Pairing of 27 active neutrons in orbits of a spherical Nilsson potential: quasi-spin bounds

Above a frozen core, the model keeps four levels (1d3/2, 0h11/2, 1f7/2, 0h9/2) at ε = 0, 1.1, 5.1, 6.4 MeV, with room for 2, 6, 4, 5 time-reversed pairs. Of the 27 neutrons, one in 1d3/2 stays unpaired (seniority 1), and its fixed energy 0 is left out. With p_j pairs in level j, and S₊ = Σ S_j₊ creating a pair in any state,
H = 2.2 p₂ + 10.2 p₃ + 12.8 p₄ − G S₊S₋, G = 0.6 MeV.
Bound the lowest energy E in this sector.

Bounds are rounded outwards (lower ones down, upper ones up), and the terms that go into them to the safe side. Gaps come from the printed numbers, unless stated otherwise.

Blocking leaves Ω = 1, 6, 4, 5 places for 13 pairs. The levels are quasi-spins 1/2, 3, 2, 5/2, with S_j₊S_j₋ = p_j(Ω_j − p_j + 1). The Fermi sea p = (1, 6, 4, 2) gives E ≤ 79.6 − 0.6·(1·1 + 6·1 + 4·1 + 2·4) = 68.2. The total quasi-spin is ≤ 8, so its Casimir gives S₊S₋ ≤ 13·4 = 52 and E ≥ 79.6 − 0.6·52 = 48.4. The state φ that attains 52 fills each level to 13/16, and has energy (13/16)·118 − 31.2 ≤ 64.68.

Schur complement. The state φ draws 13 of 16 places without replacement, so its energy variance is (13·3/15)·[1264.4/16 − (118/16)²] ≤ 64.05. Orthogonal to φ the quasi-spin is ≤ 7, so S₊S₋ ≤ 12·3 and H ≥ 79.6 − 0.6·36 = 58. The lower root of (64.675 − E)(58 − E) = 64.05 gives E ≥ 52.66.

Cauchy–Schwarz. Here the hole ordering S₊S₋ = S₋S₊ + 10 does better. With weights w = 0.035, 0.24, 0.316, 0.409 of sum 1, S₋S₊ ≤ Σ S_j₋S_j₊/w_j, so H ≥ Σ f_j(p_j) − 6 with convex f_j:
f₁ = −(0.6/0.035)(p + 1)(1 − p), increments 17.14
f₂ = 2.2 p − (0.6/0.24)(p + 1)(6 − p), increments −7.80, −2.80, 2.20, 7.20, 12.20, 17.20
f₃ = 10.2 p − (0.6/0.316)(p + 1)(4 − p), increments 6.40, 10.20, 14.00, 17.79
f₄ = 12.8 p − (0.6/0.409)(p + 1)(5 − p), increments 8.40, 11.33, 14.27, 17.20, 20.13
The 13 smallest increments end at 17.20 (next: 17.20) and give p = (1, 6, 3, 3), so E ≥ 0 + 13.2 + 23.005 + 26.664 − 6 ≥ 56.86.

Two-level pieces. Write H as a sum of three pieces, each with one step of the spectrum and a share of G, so that E is at least the sum of their minima. With q pairs above level k, a piece is tridiagonal in q, for two quasi-spins that Perron–Frobenius makes maximal.
k | piece | quasi-spins | q | lowest ≥
1 | 2.2 q − 0.006 S₊S₋ | 1/2, 15/2 | 12 to 13 | 26.105
2 | 8 q − 0.402 S₊S₋ | 7/2, 9/2 | 6 to 9 | 32.687
3 | 2.6 q − 0.192 S₊S₋ | 11/2, 5/2 | 2 to 5 | −0.847
Piece 1 has diagonal (26.106, 28.366) and off-diagonal −0.006·(√39). Shifted by −26.105, its pivots are 0.00100, 0.86 > 0.
Piece 2 has diagonal (35.538, 42.734, 51.538, 61.95) and off-diagonal −0.402·(√147, √192, √135). Shifted by −32.687, its pivots are 2.85, 1.71, 0.754, 0.34 > 0.
Piece 3 has diagonal (1.552, 2.232, 3.68, 5.896) and off-diagonal −0.192·(√99, √160, √135). Shifted by 0.847, its pivots are 2.40, 1.56, 0.741, 0.023 > 0.
Summing all three, E ≥ 57.94.

Barta. No off-diagonal element of H is positive, so E is at least the least local energy Hψ/ψ of any ψ > 0. With the amplitude Π x_j^p_j on each placement of the 13 pairs, Hψ/ψ = Σ 2ε_j p_j − G[13 + (Σ p_j/x_j)(Σ (Ω_j − p_j) x_j)]. For x = 1, 0.883, 0.463, 0.327, the five lowest of the 16 fillings p and the highest are
(1, 6, 4, 2): 79.6 − 0.6·(13 + 22.5506·0.981) ≥ 58.526
(1, 6, 1, 5): 87.4 − 0.6·(13 + 25.2454·1.389) ≥ 58.560
(0, 4, 4, 5): 113.6 − 0.6·(13 + 28.45985·2.766) ≥ 58.568
(1, 3, 4, 5): 111.4 − 0.6·(13 + 28.3274·2.649) ≥ 58.576
(1, 6, 3, 3): 82.2 − 0.6·(13 + 23.4489·1.117) ≥ 58.684
(0, 6, 4, 3): 92.4 − 0.6·(13 + 24.6087·1.654) ≥ 60.178
So E ≥ 58.526.

The projected BCS state (S₁₊ + 0.87 S₂₊ + 0.43 S₃₊ + 0.3 S₄₊)¹³|blocked⟩/13! has a squared norm of about 9.97×10⁻⁵, the t¹³ coefficient of (1 + t) (1 + 0.7569 t)⁶ (1 + 0.1849 t)⁴ (1 + 0.09 t)⁵. It has ⟨p⟩ ≈ 0.958, 5.67, 3.18, 3.19 and, from unrounded values, Σ 2ε_j⟨p_j⟩ ≤ 85.78849 and ⟨S₊S₋⟩ ≥ 44.62961, so E ≤ 85.78849 − 0.6·44.62961 ≤ 59.0108. Barta's least and greatest local energies Hψ/ψ for a converged ψ > 0 (16 components, 10 ms) give 59.0068 ≤ E ≤ 59.0069, with ⟨p⟩ ≈ 0.957, 5.66, 3.17, 3.21. That upper bound is a gain of 9.1931 MeV on the sea, of which this projected state misses 0.042%.

The column G = 0.6 gives the gap from each lower bound above to 59.0069, as a share of that gain. The other two use their own gains, and retuned, unrounded bounds.
method | G = 0.15 | G = 0.6 | G = 2.4 | time
Casimir | 765% | 115% | 23% | <1 ms
Schur | 984% | 69% | 1.5% | <1 ms
Cauchy–Schwarz | 4.8% | 23% | 22% | 60 ms
two-level pieces | 111% | 12% | 0.72% | 30 ms
Barta | 34% | 5.2% | 0.35% | 20 ms